Bottom of the lowest band, from local energies, in a simple cubic lattice with space group Pa3̄

A particle in the infinite continuum has H = −∇² + V, where

V = 1.5 C₁
C₁ = cos(2x + y) − cos(2x − y) + cyclic

Lengths are in units of a/2π and energies of (2πħ/a)²/2m, for a cube of side a. Reciprocal vectors G = (h, j, l) have integer entries, and |G|² = h² + j² + l². Bound the least energy E₀, which is measured from V's mean. “+ cyclic” adds the two images, under x → y → z → x, of all the terms before it in its sum.

Bounds are rounded outwards (lower ones down, upper ones up). Percentages come from the printed numbers.

Term by term V ≥ −(1.5×6) = −9, and subdividing the cell proves V ≥ v = −6.93. To improve on E₀ ≥ −6.93, write H = (∇ + ∇S)†·(∇ + ∇S) + ε, with S real and periodic. Here ε = V + ∇²S − |∇S|² is the local energy of exp(−S). The first term is nonnegative and annihilates exp(−S), so min ε ≤ E₀ ≤ max ε (Barta).

Build S from C₁. Each symmetrized wave C below has −∇²C = tC, so its coefficient in ∇Cᵢ·∇Cⱼ is that in CᵢCⱼ times (tᵢ + tⱼ − t)/2.

wave | t | size at most
C₁ | 5 | 6
C₂ = cos 2x + cos 2y + cos 2z | 4 | 3
C₃ = sin 2x cos y sin z + cyclic | 6 | 3
C₄ = cos 3x sin y sin 2z + cyclic | 14 | 3
C₅ = cos 4x + cos 4y + cos 4z | 16 | 3
C₆ = cos(4x + 2y) + cos(4x − 2y) + cyclic | 20 | 6

C₁² = 3 − C₂ + 4 C₃ − 4 C₄ − C₅ + (1/2) C₆, so |∇C₁|² = 15 − 3 C₂ + 8 C₃ + 8 C₄ + 3 C₅ − (5/2) C₆

For S = s₁C₁, ε has mean −15 s₁², and its terms include C₁ times 1.5 − 5 s₁.

The coefficient 0.3 would make ∇²S cancel V. Tuned for a term-by-term estimate, S = 0.16 C₁ gives
ε = −0.384 + 0.7 C₁ + 0.0768 C₂ − 0.2048 C₃ − 0.2048 C₄ − 0.0768 C₅ + 0.064 C₆.
The waves add up to at most 6.274 in size, so E₀ ≥ −6.66.

Tuned for the true minimum, S = 0.2 C₁ gives
ε = −0.6 + 0.5 C₁ + 0.12 C₂ − 0.32 C₃ − 0.32 C₄ − 0.12 C₅ + 0.1 C₆.
Subdivision proves −2.60 ≤ ε ≤ 2.4 everywhere.

Since min ε is concave in S, it can be maximized numerically, and then proved by subdivision. The listed waves join S in order of their terms' sizes in the last ε above. The shortfall is measured from the upper end of −1.351 ≤ E₀ ≤ −1.350, which Ritz's method and a Schur complement give in 599 fully symmetric functions (the ground state is positive, so it has that symmetry).

waves in S | rounded coefficient of C₁ | E₀ ≥ | relative shortfall | time
C₁ | 0.20 | −2.60 | 93% | 34 ms
+ C₃, C₄ | 0.17 | −2.56 | 90% | 2.4 s
+ C₂, C₅, C₆ | 0.26 | −1.74 | 29% | 0.5 s
+ 6 more from the previous row's ε | 0.26 | −1.64 | 21% | 0.7 s
+ 12 more from the previous row's ε | 0.28 | −1.46 | 8.1% | 1.1 s

Add one wave to C₁ and optimize again. C₂ with a rounded coefficient of 0.0074 gives E₀ ≥ −2.50 (removing 8.0% of the shortfall), C₅ with −0.0098 gives −2.43 (14%) and C₆ with 0.0080 gives −2.11 (39%). C₃ and C₄ each remove little or nothing.

Second-order perturbation theory gives −1.5²×3/5 ≈ −1.350, which is inside the certified interval.